H₅⁴⁺ as an irregular planar cluster: a lower bound from the local energy of a combination of Slater functions

An electron moves around these fixed nuclei, with positions (x, y, z) in bohr:
  1: charge 1 at (3.7, 1.2, 0)
  2: charge 1 at (−0.8, 2.4, 0)
  3: charge 1 at (2.1, −1.8, 0)
  4: charge 1 at (−1.4, −2.4, 0)
  5: charge 1 at (−3.6, 0.7, 0)
E is the ground-state energy. In atomic units, without the constant repulsion between the nuclei, H = −∇²/2 + V, where V is the sum over the nuclei of −(charge)/(distance from the nucleus). Write Δ for ∇².
A variational calculation with many Gaussians gives E ≈ −1.5392 (computed). The task is to prove a lower bound without a basis set.

Terms that are alike share a coefficient, and are written as sums:
  Σ is over all the nuclei
  Σ_B is over nucleus 2
  Σ_K is over the pair (2, 5), 3.3 apart
  Σ_L is over the pair (1, 3), 3.4 apart
  Σ_N is over the pair (4, 5), 3.8 apart
  Σ_O is over the pair (1, 2), 4.7 apart
  Σ_P is over the pair (2, 4), 4.8 apart
Inside a sum, a is the electron's distance from the first nucleus and b from the second. So |∇a| = 1 and Δa = 2/a, and c = ∇a·∇b is the cosine of the angle between the directions to the two nuclei. Also r² = x² + y² + z².

For a positive function P, which may have cusps but no kink across a surface, the local energy of φ = P is
  W = Hφ/φ = V − ΔP/(2P).
For any state ψ, integration by parts gives ⟨ψ|H − W|ψ⟩ = ∫|∇ψ − ψ∇φ/φ|²/2 ≥ 0, so E ≥ inf W (Barta's inequality). If P is a linear combination of fixed functions, W ≥ a given bound is one linear constraint on the coefficients for each point, so the best bound comes from linear programs, and needs no integrals. Only a few constraints are active. Adding a multiple of f to P changes W at the rate ((V − W)f − Δf/2)/P. The sum of these rates, weighted by the active constraints' Lagrange multipliers, is the rate at which the best bound starts to change, so it gives the coefficient's sign. The exception is an f that outgrows P far away, as a negative coefficient would then make P negative. Limits are for ε → 0⁺. Where W diverges, the constraint is that its leading coefficient is not negative, and the rates are those of that coefficient. The rates use the printed coefficients. Multipliers and optimized values are only computed. The multipliers add up to 1, apart from those where W diverges, and negligible ones are left out. “Proved” means that P > 0 and W ≥ the bound were verified for all configurations by interval arithmetic on boxes, with 1/r as a coordinate far away, and with each pole bounded through its coefficient. Proved bounds are rounded down, and the gaps and their percentages come from the bounds and E as printed.

Far away, W tends to −k²/2 if P falls off as exp(−kr), so the bound can only approach E if k ≤ √(−2E) ≈ 1.75. Start with equal orbitals on all the nuclei, P = Σ(exp(−1.6a)). At a nucleus, W has a pole with coefficient 1.6/P minus the charge. For one nucleus of each kind:
  nucleus 1: P ≈ 1.005, coefficient 0.592
  nucleus 2: P ≈ 1.007, coefficient 0.589
  nucleus 3: P ≈ 1.008, coefficient 0.587
  nucleus 4: P ≈ 1.006, coefficient 0.590
  nucleus 5: P ≈ 1.008, coefficient 0.587
No pole is negative, and E ≥ −2.35 is proved, which leaves a gap of 0.81 to the computed E. W is lowest at (−0.1, −0.1, 0), 2.6 from nuclei 2 and 4, which is constraint (1).

Each new term comes from a scan of simple ones, with exponents and constants sized from the variational calculation. Every candidate in turn is added, with all the coefficients roughly optimized, and is set aside if that fails or makes them very large. One of the rest is picked by how close its bound comes to the computed E, with a penalty for a long formula. The other candidates shown are sampled afterwards, favouring those that gain, but leaving out any that beat it or nearly tie. Pairs of the candidates shown are tried too, though some may be skipped. A pair is kept only if it looks clearly better than those tried that include the term picked and have no tiny coefficient. These tries are reported only when they are adopted.

Round 1. About 230 candidates are tried for a term βf, including these:
  f = Σ_N((a + b)² exp(−0.8a − 0.8b)), Δf = Σ_N((4(a + b)/a − 1.6(a + b)²/a + 4(a + b)/b − 1.6(a + b)²/b + 4(1 + c) − 6.4(1 + c)(a + b) + 1.28(1 + c)(a + b)²) exp(−0.8a − 0.8b)). It outgrows P far away, so β ≥ 0.
  f = Σ_L(exp(−1.5a − 1.5b)), Δf = Σ_L((−3/a − 3/b + 4.5 + 4.5c) exp(−1.5a − 1.5b)).
  f = Σ_O((a + b)² exp(−0.8a − 0.8b)), Δf = Σ_O((4(a + b)/a − 1.6(a + b)²/a + 4(a + b)/b − 1.6(a + b)²/b + 4(1 + c) − 6.4(1 + c)(a + b) + 1.28(1 + c)(a + b)²) exp(−0.8a − 0.8b)). It outgrows P far away, so β ≥ 0.
  f = Σ_P(b² exp(−1.6a)), Δf = Σ_P((6 − 3.2b²/a + 2.56b² − 6.4bc) exp(−1.6a)). It outgrows P far away, so β ≥ 0.
  f = Σ_P((a + b)² exp(−0.8a − 0.8b)), Δf = Σ_P((4(a + b)/a − 1.6(a + b)²/a + 4(a + b)/b − 1.6(a + b)²/b + 4(1 + c) − 6.4(1 + c)(a + b) + 1.28(1 + c)(a + b)²) exp(−0.8a − 0.8b)). It outgrows P far away, so β ≥ 0.
  f = Σ_L(exp(−2a − 2b)), Δf = Σ_L((−4/a − 4/b + 8 + 8c) exp(−2a − 2b)).
With all the coefficients optimized again:
  f | rate at (1) | best β | bound
  Σ_N((a + b)² exp(−0.8a − 0.8b)) | 4.4 | 1.2 | −2.15
  Σ_L(exp(−1.5a − 1.5b)) | −0.0015 | no gain (meaning under about 1% of what is left to gain)
  Σ_O((a + b)² exp(−0.8a − 0.8b)) | 3.8 | 1.8 | −2.11
  Σ_P(b² exp(−1.6a)) | −2.9 | no gain
  Σ_P((a + b)² exp(−0.8a − 0.8b)) | 8.7 | 2.0 | −2.05
  Σ_L(exp(−2a − 2b)) | −0.00011 | no gain
Keep Σ_P((a + b)² exp(−0.8a − 0.8b)), so that P = Σ(exp(−1.6a)) + β Σ_P((a + b)² exp(−0.8a − 0.8b)).
With β = 1.9, E ≥ −2.05 is proved, which leaves a gap of 0.51.
At the optimum, the active constraints are:
  (1) (2.9, −0.3, 0), 1.7 from nuclei 1 and 3: multiplier 1
  (2) (ε − 0.8, 2.4, 0), on nucleus 2: the coefficient of 1/ε in W, multiplier 0.1

Round 2. About 230 candidates are tried for a term γf, including these:
  f = Σ_O(b exp(−1.6a)), Δf = Σ_O((2/b − 3.2b/a + 2.56b − 3.2c) exp(−1.6a)).
  f = Σ_B(a exp(−1.6a)), Δf = Σ_B((2/a − 6.4 + 2.56a) exp(−1.6a)).
  f = Σ_K(exp(−0.32a − 1.28b)), Δf = Σ_K((−0.64/a − 2.56/b + 0.1024(17 + 8c)) exp(−0.32a − 1.28b)).
  f = Σ_L(exp(−0.32a − 1.28b)), Δf = Σ_L((−0.64/a − 2.56/b + 0.1024(17 + 8c)) exp(−0.32a − 1.28b)).
  f = Σ_P(b² exp(−1.6a)).
  f = Σ_L(ab exp(−0.8a − 0.8b)), Δf = Σ_L((2a/b + 2b/a − 1.6a(2 + c) − 1.6b(2 + c) + 2c + 1.28ab(1 + c)) exp(−0.8a − 0.8b)).
With all the coefficients optimized again:
  f | rates at (1), (2) | weighted sum | best γ | bound
  Σ_O(b exp(−1.6a)) | −0.059, −0.00030 | −0.059 | no gain
  Σ_B(a exp(−1.6a)) | −0.0045, −0.52 | −0.057 | −1.1 | −2.04
  Σ_K(exp(−0.32a − 1.28b)) | −0.00015, −0.0054 | −0.00069 | no gain
  Σ_L(exp(−0.32a − 1.28b)) | 0.23, −0.00017 | 0.23 | 2.3 | −1.90
  Σ_P(b² exp(−1.6a)) | −0.030, 7.1 | 0.68 | no gain
  Σ_L(ab exp(−0.8a − 0.8b)) | 0.75, −0.0051 | 0.75 | 0.87 | −1.85
Keep Σ_L(ab exp(−0.8a − 0.8b)), so that P = Σ(exp(−1.6a)) + β Σ_P((a + b)² exp(−0.8a − 0.8b)) + γ Σ_L(ab exp(−0.8a − 0.8b)).
With γ = 0.9 and β = 0.5, E ≥ −1.86 is proved, which leaves a gap of 0.32.
At the optimum, the active constraints are:
  (1) (0.84, −1.88, 0), 1.3 from nucleus 3: multiplier 0.51
  (2) (2, −1.01, 0.01), 0.80 from nucleus 3: multiplier 0.32
  (3) (−2.55, 1.14, 0), 1.1 from nucleus 5: multiplier 0.17
One more step was tried here, but is left out, as it gained little or was not proved.

Round 3. So far k = 1.6. Try other values in P = Σ(exp(−ka)) + β Σ_P((a + b)² exp(−0.5ka − 0.5kb)) + γ Σ_L(ab exp(−0.5ka − 0.5kb)), optimizing the coefficients for each:
  k = 1.2: −1.78
  k = 1.4: −1.81
  k = 1.5: −1.83
  k = 1.6: −1.85
  k = 1.7: −1.88
Keep k = 1.2, so that P = Σ(exp(−1.2a)) + β Σ_P((a + b)² exp(−0.6a − 0.6b)) + γ Σ_L(ab exp(−0.6a − 0.6b)).
With γ = 0.08 and β = 0.15, E ≥ −1.78 is proved, which leaves a gap of 0.24.
The search went further, but those steps are left out, as each gained little or was not proved.

In all, P = Σ(exp(−1.2a)) + 0.15 Σ_P((a + b)² exp(−0.6a − 0.6b)) + 0.08 Σ_L(ab exp(−0.6a − 0.6b))
gives E ≥ −1.78. The gap is 16% of the binding energy, −E.